One electron on the bare nuclei of C₆H₇NS (SMILES CSc1cccnc1)

The 15 nuclei of C₆H₇NS are fixed by this idealized Z-matrix, in bohr and degrees:
C1
S2 C1 3.45
C3 S2 3.35 C1 101
C4 C3 2.65 S2 119 C1 135
C5 C4 2.65 C3 120 S2 180
C6 C5 2.6 C4 118 C3 0
N7 C6 2.55 C5 124 C4 0
C8 N7 2.55 C6 117 C5 0
H9 C1 2.05 S2 111 C3 −55
H10 C1 2.05 S2 111 C3 70
H11 C1 2.05 S2 109 C3 −170
H12 C4 2.05 C3 121 S2 0
H13 C5 2.05 C4 121 C3 180
H14 C6 2.05 C5 121 C4 180
H15 C8 2.05 C3 122 S2 0
One nonrelativistic electron in ℝ³ has H = −½Δ − Σ Zᵢ/rᵢ in atomic units. We enclose the deepest levels of this ion, C₆H₇NS⁶⁵⁺.

Bounds are rounded outwards (lower ones down, upper ones up). Percentages come from the printed numbers.

Near a nucleus Z, the other 14 attract by Φ + U₁ + U₂ + …, where the multipole Uₗ has the angular mean square (Mₗrˡ)²/(2l+1), so M₁ is the field. Its 1s level should be near e = −Z²/2 − Φ. Distances are shown rounded, but all sums use them unrounded.
S2: Φ = 6/3.45 + 6/3.35 + 6/5.18 + 6/7.66 + 6/8.55 + 7/7.70 + 6/5.31 + 2×1/4.60 + 1/4.55 + 1/5.46 + 1/9.28 + 1/10.6 + 1/5.71 ≈ 9.428, so e ≈ −137.428. The fields, 0.53 from C3, 0.50 from C1, 0.22 from C4, 0.21 from C8 and 10 more, combine to M₁ = 1.31; M₂ = 0.239 and M₃ = 0.084.

Cutting space into disjoint balls and their exterior, with Neumann conditions, lowers every level. For a nucleus alone in a ball of radius d, the slopes of hydrogen's regular s and p solutions at Zd give floors, in units of Z²: S (d = 0.9) has its first two levels above −0.501×256 and −0.127×256; N (d = 0.7) has no level under −0.508×49; C (d = 0.7) has no level under −0.522×36; H (d = 0.6) has no level under −2.557. In S2's ball the others attract by at most Σ Z/(distance − 0.9) ≈ 6/2.55 + 6/2.45 + 6/4.28 + 6/6.76 + 6/7.65 + 7/6.80 + 6/4.41 + 2×1/3.70 + 1/3.65 + 1/4.56 + 1/8.38 + 1/9.69 + 1/4.81, which rounds up to 11.8. The exterior's potential is harmonic, so it is lowest on some ball's surface. For each ball, here are that attraction, the floors under its first two levels, and the floor under the potential on its surface.
ball | others | first | second | surface
C1 | 14.2 | −33.0 | – | −22.8
S2 | 11.8 | −140.1 | −44.4 | −29.6
C3 | 19.7 | −38.5 | – | −28.3
C4 | 17.1 | −35.9 | – | −25.7
C5 | 15.8 | −34.6 | – | −24.4
C6 | 16.0 | −34.8 | – | −24.6
N7 | 15.3 | −40.2 | – | −25.3
C8 | 17.9 | −36.7 | – | −26.5
H15 (the worst H) | 16.4 | −19.0 | – | −18.1
So at most one level lies under ρ = −44.4, set by S2's second level, and the ground energy is at least −140.1, against −2178 for the united atom. The balls tried give no ρ a full hartree above the 1s levels of C and N, so those aren't enclosed.

With that count, Temple's lower bound lies about σ²/(−44.4 − e) under the energy of a trial function with variance σ². A plain 1s has σ² ≈ M₁²/Z² + 9M₂²/2Z⁴ + 45M₃²/Z⁶. The factor 1 + Σ Uₗ(1/(lZ²) + r/((l+1)Z)), over l ≤ L, cancels those multipoles and gains about 9M₁²/4Z⁴ + 15M₂²/2Z⁶ + 525M₃²/8Z⁸.
S2: σ² ≈ 1.31²/256 + 0.239²/14564 + 0.084²/372827 ≈ 0.0067, and with every remainder bounded it is at most 0.0068, costing 0.0068/93.0 = 7.3×10⁻⁵. Polarizing gains 5.9×10⁻⁵ + 2.6×10⁻⁸ + 1.1×10⁻¹⁰, and leaves σ² ≤ 4.2×10⁻⁶, 4.6×10⁻⁸, 2.5×10⁻⁸ for L = 1, 2, 3.

Temple's and Ritz's bounds take 0.1 s of interval arithmetic. The table has the level's enclosure without polarization, its widths before rounding as L grows, and the best enclosure.
level | near | L=0 | widths at L=1, 2, 3 | best | width/Φ
1 | S2 | [−137.428095, −137.428022] | 4×10⁻⁸, 5×10⁻¹⁰, 2×10⁻¹⁰ | [−137.428081726, −137.428081725] | 1×10⁻⁸%

To more digits S2's e is in [−137.4280228, −137.4280227], so level 1 lies between 5.89×10⁻⁵ and 5.91×10⁻⁵ below it. The balls' −140.1 was 1.9% too low.